A correlation in the lattice gas on the martini lattice with two types of bond

The infinite martini lattice has sites A, B, C and D in each cell (x,y). With a bare letter meaning cell 0, the bonds of type 1 are the translates of A–B, A–C and B–C; those of type 2 are the translates of A–D(0,−1), B–D(−1,0) and C–D. Each site holds n = 0 or 1 particles. The Boltzmann weight has a factor (3/2)^(nᵢnⱼ) for each bond of type 1 and (1/10)^(nᵢnⱼ) for each bond of type 2. Bound ⟨nᵢnⱼ⟩ on sites C and D(0,−1), averaged over the lattice's symmetries, in any periodic Gibbs state.

Bounds are rounded outwards (lower ones down, upper ones up), and the gaps between them come from the printed numbers.

Averaging over lattice symmetries keeps a state Gibbs. In a Gibbs state any finite set of free sites has Boltzmann probabilities given its boundary (the Dobrushin–Lanford–Ruelle equations), but the boundary's distribution is unknown. So any quantity's average lies between its least and greatest conditional mean, and terms that average to zero by symmetry may be added to it first. The tables give these conditional means, with one boundary state for each distinct row of means, and in each ⟨X⟩ is the wanted average.

Let site 0 = A be free, with the boundary 1 = B, 2 = C, 3 = D(0,−1). Take X = (n₁n₃ + n₂n₃)/2, Y = n₀ and V = (n₁ + n₂)/2. By symmetry ⟨Y⟩ = ⟨V⟩.
boundary | odds 0:1 | X | Y | V | X + (13/17)(Y − V)
000 | 1:1 | 0 | 1/2 | 0 | 13/34
001 | 10:1 | 0 | 1/11 | 0 | 0.070
010 | 2:3 | 0 | 3/5 | 1/2 | 0.076
011 | 20:3 | 1/2 | 3/23 | 1/2 | 0.217
110 | 4:9 | 0 | 9/13 | 1 | −0.235
111 | 40:9 | 1 | 9/49 | 1 | 0.376
X is least at 000, 001 and two other rows, so ⟨X⟩ ≥ 0. X + (13/17)(Y − V) is greatest at 000, so ⟨X⟩ ≤ 13/34.

Let sites 0 = D(0,−1) and 1 = A be free, with the boundary 2 = B(1,−1), 3 = C(0,−1), 4 = B, 5 = C. Take X = (n₀n₄ + n₀n₅)/2, Y = n₀n₁ and V = (n₀n₂ + n₀n₃)/2. By symmetry ⟨Y⟩ = ⟨V⟩.
boundary | odds 00:01:10:11 | X | Y | V | X − (34/9)(Y − V)
0000 | 10:10:10:1 | 0 | 1/31 | 0 | −0.122
0001 | 20:30:20:3 | 23/146 | 3/73 | 0 | 0.002
0011 | 40:90:40:9 | 49/179 | 9/179 | 0 | 15/179
0100 | 100:100:10:1 | 0 | 1/211 | 11/422 | 0.081
0101 | 200:300:20:3 | 23/1046 | 3/523 | 23/1046 | 0.083
0111 | 400:900:40:9 | 49/1349 | 9/1349 | 49/2698 | 0.080
1100 | 1000:1000:10:1 | 0 | 1/2011 | 11/2011 | 0.019
1101 | 2000:3000:20:3 | 0.002 | 3/5023 | 23/5023 | 0.017
1111 | 4000:9000:40:9 | 0.00376 | 9/13049 | 0.00376 | 0.015
X is least at 0000, 0100 and 1100, so ⟨X⟩ ≥ 0. X − (34/9)(Y − V) is greatest at 0011, so ⟨X⟩ ≤ 15/179.

Let sites 0 = D(−1,0), 1 = A and 2 = B be free, with the boundary 3 = A(−1,1), 4 = C(−1,0), 5 = C, 6 = D(0,−1). Take X = n₀n₁, Y = n₀n₂, V = (n₀n₃ + n₀n₄ + n₁n₆)/3 and W = n₁n₆. By symmetry ⟨Y⟩ = ⟨V⟩ and ⟨Y⟩ = ⟨W⟩.
boundary | X | Y | V | W | X − (47/12)(Y − V) + (5/12)(Y − W) | X − (23/6)(Y − V) + (15/13)(Y − W)
0000 | 23/135 | 1/27 | 0 | 0 | 0.041 | 749/10530
0001 | 23/693 | 23/693 | 73/2079 | 73/693 | 19/1782 | −0.043
0010 | 147/829 | 39/829 | 0 | 0 | 0.013 | 0.051
0011 | 0.043 | 0.043 | 0.052 | 0.155 | 0.032 | −0.052
0100 | 23/945 | 1/189 | 1/63 | 0 | 0.068 | 0.071
0101 | 23/4743 | 23/4743 | 0.0538 | 0.1103 | 0.153 | 0.071
0110 | 21/877 | 39/6139 | 0.013 | 0 | 0.053 | 0.057
0111 | 0.0059 | 0.0059 | 0.0683 | 0.1621 | 0.185 | 0.065
1100 | 23/9045 | 1/1809 | 2/603 | 0 | 0.014 | 0.014
1101 | 0.00051 | 0.00051 | 0.04059 | 0.11102 | 0.111 | 0.027
1110 | 0.0025 | 0.0007 | 0.0027 | 0 | 0.011 | 0.011
1111 | 0.00061 | 0.00061 | 0.05732 | 0.16307 | 0.155 | 0.031
X − (47/12)(Y − V) + (5/12)(Y − W) is least at 0001, so ⟨X⟩ ≥ 19/1782. X − (23/6)(Y − V) + (15/13)(Y − W) is greatest at 0000, so ⟨X⟩ ≤ 749/10530.

Using every such identity gives a linear program for the boundary states' probabilities. Each row below adds one set of free sites, which replaces any that it contains. Gaps are relative to |⟨nᵢnⱼ⟩|, which is 0.0435 at the last row's midpoint.
region added | unknowns | ⟨nᵢnⱼ⟩ ≥ | ⟨nᵢnⱼ⟩ ≤ | gap | time
each single site | 10 | 0.000 | 0.090 | 207% | 0.01 s
A, B | 10 | 0.006 | 0.060 | 124% | <0.01 s
D(0,−1), A | 16 | 0.010 | 0.049 | 90% | 0.01 s
A, B, C | 14 | 0.010 | 0.049 | 90% | 0.01 s
D(−1,0), A, B | 20 | 0.035 | 0.046 | 25% | 0.02 s
D(−1,0), A, B, C | 10 | 0.035 | 0.046 | 25% | <0.01 s
D(0,−1), D(−1,0), A, B, C | 20 | 0.0378 | 0.0457 | 18% | 0.01 s
D(0,−1), A(1,−1), B(1,−1), A, B, C | 52 | 0.04300 | 0.04358 | 1.3% | 0.05 s
D(0,−1), A(1,−1), B(1,−1), C(1,−1), A, B, C | 40 | 0.04300 | 0.04358 | 1.3% | 0.04 s
D(0,−1), A(1,−1), B(1,−1), C(1,−1), D(−1,0), A, B, C | 64 | 0.04341 | 0.04356 | 0.34% | 0.1 s

In row 10, the range is [0.0081, 0.1076] from one region and its own symmetries alone, [0.0413, 0.0451] with identities between single sites and [0.0433, 0.0436] with those between pairs. With the weight (3/2)^(nᵢnⱼ) changed to w^(nᵢnⱼ), row 10 gives [0.0577, 0.0579] at w = 8/7, [0.0534, 0.0537] at w = 5/4, [0.0262, 0.0263] at w = 2 and [0.0096, 0.0097] at w = 3.